Bounds on ground-state correlations in the Hubbard model on the kagome lattice at n = 4/3

Spin-½ electrons move on an infinite two-dimensional lattice with sites A, B and C in each cell. Each cell's bonds, with the far end's cell offset in brackets, are A–B, A–C, B–C, B–A(1,0), C–A(0,1), B–C(1,−1). Each site has four bonds.

  H = −Σ_bonds t T_ij + Σ_sites U d_i,

with T_ij = Σ_σ (c†_iσ c_jσ + h.c.), n_i = n_i↑ + n_i↓ and d_i = n_i↑ n_i↓. Here t = 1 and U = 2. There are n = 4/3 electrons per site, or 4 per cell, and e is the ground-state energy per site. What can be proved about ⟨d(A00)⟩ and ⟨S(A00)·S(B00)⟩, with S_i the spin at i, and about other local means, in any ground state averaged over the translations and point symmetries of H? Sites are named by position, so B10 is site B of cell (1,0).

Bounds and proved ranges are rounded outwards (lower ends down, upper ends up). Percentages and ratios come from the printed numbers.

Averaging also over spin rotations changes none of the means bounded here. The state's expectation values (moments) have the given density, and obey four more kinds of constraint. Minimizing and maximizing a mean over all symmetric moments that do so is a semidefinite program, whose dual certifies the range.

Positivity: ⟨O†O⟩ ≥ 0 for every O on one bond, and for all linear combinations of the following. Operators are taken from windows: those of radius 0 to 3, counted in bonds, around the sites A00 B00 C00 A01 hold 4, 11, 24 and 41 sites. The largest supplies c_i; b_i. That of radius 0 supplies S_i; {n_i, n_i²}; c_i c_i; c†_i c_j; c_i c_j; ñ_i c_j; S_i c_j; c†_i c_j c_j; S_i S_j; S_i c_l. Here a pair i, j is a bond; l is two bonds from i; ñ_i = n_i − 1; b_iσ = (2n_i,−σ − 1)c_iσ. Adjoints and all spin components are included. Positivity is also imposed for all O on the sites A00 B00 C00, A01 B01 C10 and A00 B00 A10. These involve 760 moments and give e ≥ −0.5299.

Energy: a ground state lies below every trial state. Uncorrelated sites, filled at random so as to minimize just the on-site terms, have energy 2/3. A Hartree–Fock state in a doubled cell (local spins up to 0.09, hardly any net spin, densities that differ by up to 0.05 on equivalent sites) gives e ≤ −0.4454. Separate strips holding 8/9 of the bonds, in matrix-product states of bond dimension 50, give e ≤ −0.3808. So the moments' energy is held below −0.4454.

Stationarity: ⟨[H, O]⟩ = 0 for every number-conserving O. A search among O of low degree gave 26 independent equations with no new moments, raising the bound to −0.5298. An example follows. We write P_ij = c†_i↑ c†_i↓ c_j↓ c_j↑ + h.c., X_ij = Σ_σ (c†_iσ c_jσ + h.c.) n_i,−σ, Y_ij = Σ_σ (c†_iσ c_jσ + h.c.)(n_i,−σ − n_j,−σ)², S_ij = ½ c†_i σ c_j + h.c. (σ being the Pauli matrices) and R_kij = c†_k↑ c†_k↓ (c_i↓ c_j↑ + c_j↓ c_i↑) + h.c.
O = Σ_σ n_i,−σ c†_iσ c_jσ − h.c., with i = B01, j = A01, gives after merging equivalent terms
  4⟨d(A01)⟩ − ⟨n(A01) n(B01)⟩ + 4⟨S(A01)·S(B01)⟩ + 2⟨P(A01,B01)⟩ + ⟨X(A01,B01)⟩ + ⟨Y(A01,B01)⟩ + ⟨X(A01,A11)⟩ + ⟨X(C00,B01)⟩ − 0.5⟨n(A01) T(B01,C01)⟩ + 2⟨S(A01)·S(B01,C01)⟩ + ⟨R(A01,B01,C01)⟩ − 0.5⟨n(B01) T(A01,A11)⟩ + 2⟨S(B01)·S(A01,A11)⟩ + ⟨R(B01,A01,A11)⟩ − 0.5⟨n(B01) T(A01,C10)⟩ + 2⟨S(B01)·S(A01,C10)⟩ + ⟨R(B01,A01,C10)⟩ = 0.
Without stationarity, the moments found at the lowest and highest ⟨d(A00)⟩ make it −0.39 and 0.35.

Stability: the state is a ground state of H − μN for some chemical potential μ, so ⟨O†[H − μN, O]⟩ ≥ 0. This is imposed for linear combinations of one-site operators from the window of radius 0. Since μ is unknown, they have to conserve N. For Hermitian O it is the sum rule ⟨[O, [H, O]]⟩ ≥ 0:
  O = d(A00) gives 4⟨X(A00,B00)⟩ ≥ 0;
  O = n(A00) gives 4⟨T(A00,B00)⟩ ≥ 0.

The table has the proved ranges as constraints are added, and then as some are weakened again.
constraints | ⟨d(A00)⟩ | ⟨S(A00)·S(B00)⟩ | seconds
single bonds and energy | 0.333 to 0.629 | −0.476 to 0.098 | <0.1
positivity and energy | 0.339 to 0.444 | −0.136 to 0.045 | 4
+ stationarity | 0.348 to 0.437 | −0.131 to 0.044 | 4
+ stability | 0.348 to 0.437 | −0.131 to 0.044 | 4
no energy ceiling | 0.333 to 0.667 | −0.204 to 0.167 | 3
no energy ceiling and no stability | 0.333 to 0.667 | −0.204 to 0.167 | 3
For ⟨d(A00)⟩, stationarity narrows the range by 15%. With no ceiling it is 3.8 times as wide. For ⟨S(A00)·S(B00)⟩, stationarity narrows the range by 3.3%. With no ceiling it is 2.1 times as wide.

With all constraints, the proved ranges are these, beside uncertified values.
mean | bonds apart | proved range | best trial state
⟨d(A00)⟩ | 0 | 0.348 to 0.437 | 0.440
⟨T(A00,B00)⟩ | 1 | 0.571 to 0.661 | 0.663
⟨T(A00,A01)⟩ | 2 | −0.517 to 0.027 | −0.237
⟨T(B00,A01)⟩ | 2 | −0.501 to 0.077 | −0.415
⟨S(A00)·S(B00)⟩ | 1 | −0.131 to 0.044 | −0.039
⟨S(A00)·S(A01)⟩ | 2 | −0.303 to 0.112 | −0.005
⟨S(B00)·S(A01)⟩ | 2 | −0.303 to 0.113 | −0.018
⟨n(A00) n(B00)⟩ | 1 | 1.631 to 1.839 | 1.721
⟨n(A00) n(A01)⟩ | 2 | 1.509 to 2.030 | 1.770
⟨n(B00) n(A01)⟩ | 2 | 1.507 to 2.027 | 1.756
⟨P(A00,B00)⟩ | 1 | −0.042 to 0.123 | 0.053

The sign of the spin correlation is left open for ⟨S(A00)·S(B00)⟩, ⟨S(A00)·S(A01)⟩ and ⟨S(B00)·S(A01)⟩. The best trial state, which need not be stationary or stable, lies outside the range for ⟨d(A00)⟩ and ⟨T(A00,B00)⟩. The energy itself is known to 7.6% of the 1.1121 gained over the uncorrelated sites: −0.5298 ≤ e ≤ −0.4454.